Free energy of the lattice gas with at most three particles to a bond on the square lattice

The infinite square lattice has a site at each integer (x,y). Bonds join sites that differ by (1,0) or (0,1). Each site holds n = 0 to 3 particles, and cᵢⱼ is 1 if nᵢ + nⱼ > 3 and otherwise 0. The Boltzmann weight has a factor (1 − cᵢⱼ) for each bond and 3^nᵢ for each site. Z sums these weights on a box of N sites with free boundaries. Bound p = lim (ln Z)/N, which is −βf per site.

Bounds are rounded outwards (lower ones down, upper ones up), and the gaps between them come from the printed numbers.

Label sublattices by x + y mod 2, and give the states 0, 1, 2, 3 independent probabilities (1/4, 3/4, 0, 0) on sublattice 0; (1/13, 3/13, 9/13, 0) on sublattice 1, which breaks no exclusion. By Gibbs–Bogoliubov, p is at least any state's entropy plus its mean log weight, here 0.6763 + (123/104) ln 3, so p ≥ 1.9756.

Order the sites by y, then x, and write the weight as a product of one factor W per site, which depends on that site and on a few earlier ones, its shield. Summing over the last site turns its W into a number R(shield), and so on backwards, so each site multiplies Z by between min R and max R. Moving a positive factor from some sites in one W to their translates in another leaves p unchanged, and can make R more even. Site 0 is the origin, and its shield is the first k of 1, 2, … = (−1,0), (0,−1), (1,−1), (2,−1), (3,−1), (−2,0), (4,−1). States that break an exclusion within the shield cannot occur, and are left out.

With nothing moved, only the sites that interact with site 0 matter.
W = (1 − c₀₁)(1 − c₀₂) · 3^n₀, so R(00) = 1 + 3 + 9 + 27 = 40, R(01) = R(10) = R(11) = 1 + 3 + 9 = 13, R(02) = R(12) = R(20) = R(21) = R(22) = 1 + 3 = 4, and otherwise R = 1.
Hence 1 ≤ e^p ≤ 40, and 0.000 ≤ p ≤ 3.689.

At k = 2, move factors from 1 to 0 and 2 to 0.
W = (1 − c₀₁)(1 − c₀₂) · 3^n₀ · (7/8)^(2n₀² − n₁² − n₂²), so R(00) = 8.830, R(01) = R(10) = 7.302, R(02) = R(20) = 5.624, R(03) = R(30) = 3.326, R(11) = 8.345, R(12) = R(21) = 6.428, R(13) = R(31) = 3.801, R(22) = 9.595, R(23) = R(32) = 5.674, R(33) = 11.06.
Hence, rounding outwards, 3.326 ≤ e^p ≤ 11.07, and 1.201 ≤ p ≤ 2.405.

At k = 3, move factors from 1 to 0; 2 to 0 and 1,2 to 0,3.
With the exclusion already obeyed on 2–3, W = (1 − c₀₁)(1 − c₀₂) · 3^n₀ · (9/11)^(2n₀² − n₁² − n₂²) · (7/6)^(−c₀₃ + c₁₂ + n₀n₃ − n₁n₂). The 40 sums run from R(130) = 5.465 to R(330) = 10.79.
Hence, rounding outwards, 5.465 ≤ e^p ≤ 10.80, and 1.698 ≤ p ≤ 2.380.

Next, arbitrary moved factors are optimized for each side separately, the lower one by a local search. The upper bound is then the Markov entropy decomposition, which replaces the entropy per site by that of a site given its shield. Gaps are relative to Δ ≈ 2.00, the midpoint of the best bounds.
k | shield states | p ≥ | p ≤ | gap/Δ | time
2 | 16 | 1.941 | 2.198 | 13% | 0.09 s
3 | 40 | 1.941 | 2.036 | 4.8% | 0.2 s
4 | 120 | 1.941 | 2.034 | 4.7% | 0.3 s
5 | 340 | 1.941 | 2.033 | 4.6% | 0.3 s
6 | 850 | 1.987 | 2.020 | 1.7% | 0.7 s
7 | 2,460 | 1.987 | 2.020 | 1.7% | 3 s

Adding (−2,0) at k = 6 divides the gap by 2.8, while adding (4,−1) at k = 7 doesn't change it to the digits shown. The table's lower bounds first beat the product state's at k = 6. The Bethe approximation, 1.9949, is not excluded by the bounds. At k = 5, the upper bound is 3.689 with nothing moved, 2.198 with one-site factors, 2.036 with pairs and 2.033 with triples, as with all factors.

The local distribution that attains the k = 7 upper bound has, uncertified, ⟨nᵢ⟩ = 1.131, against 1.183 in the product state. With the weight 3^(nᵢ) changed to w^(nᵢ), the bounds on p are these.
w | product state ≥ | k = 5 ≥ | k = 5 ≤
3/2 | 1.237 | 1.305 | 1.319
2 | 1.522 | 1.563 | 1.596
5/2 | 1.764 | 1.755 | 1.831
3 | 1.975 | 1.941 | 2.033
4 | 2.221 | 2.247 | 2.372
5 | 2.524 | 2.495 | 2.649
8 | 3.185 | 3.039 | 3.265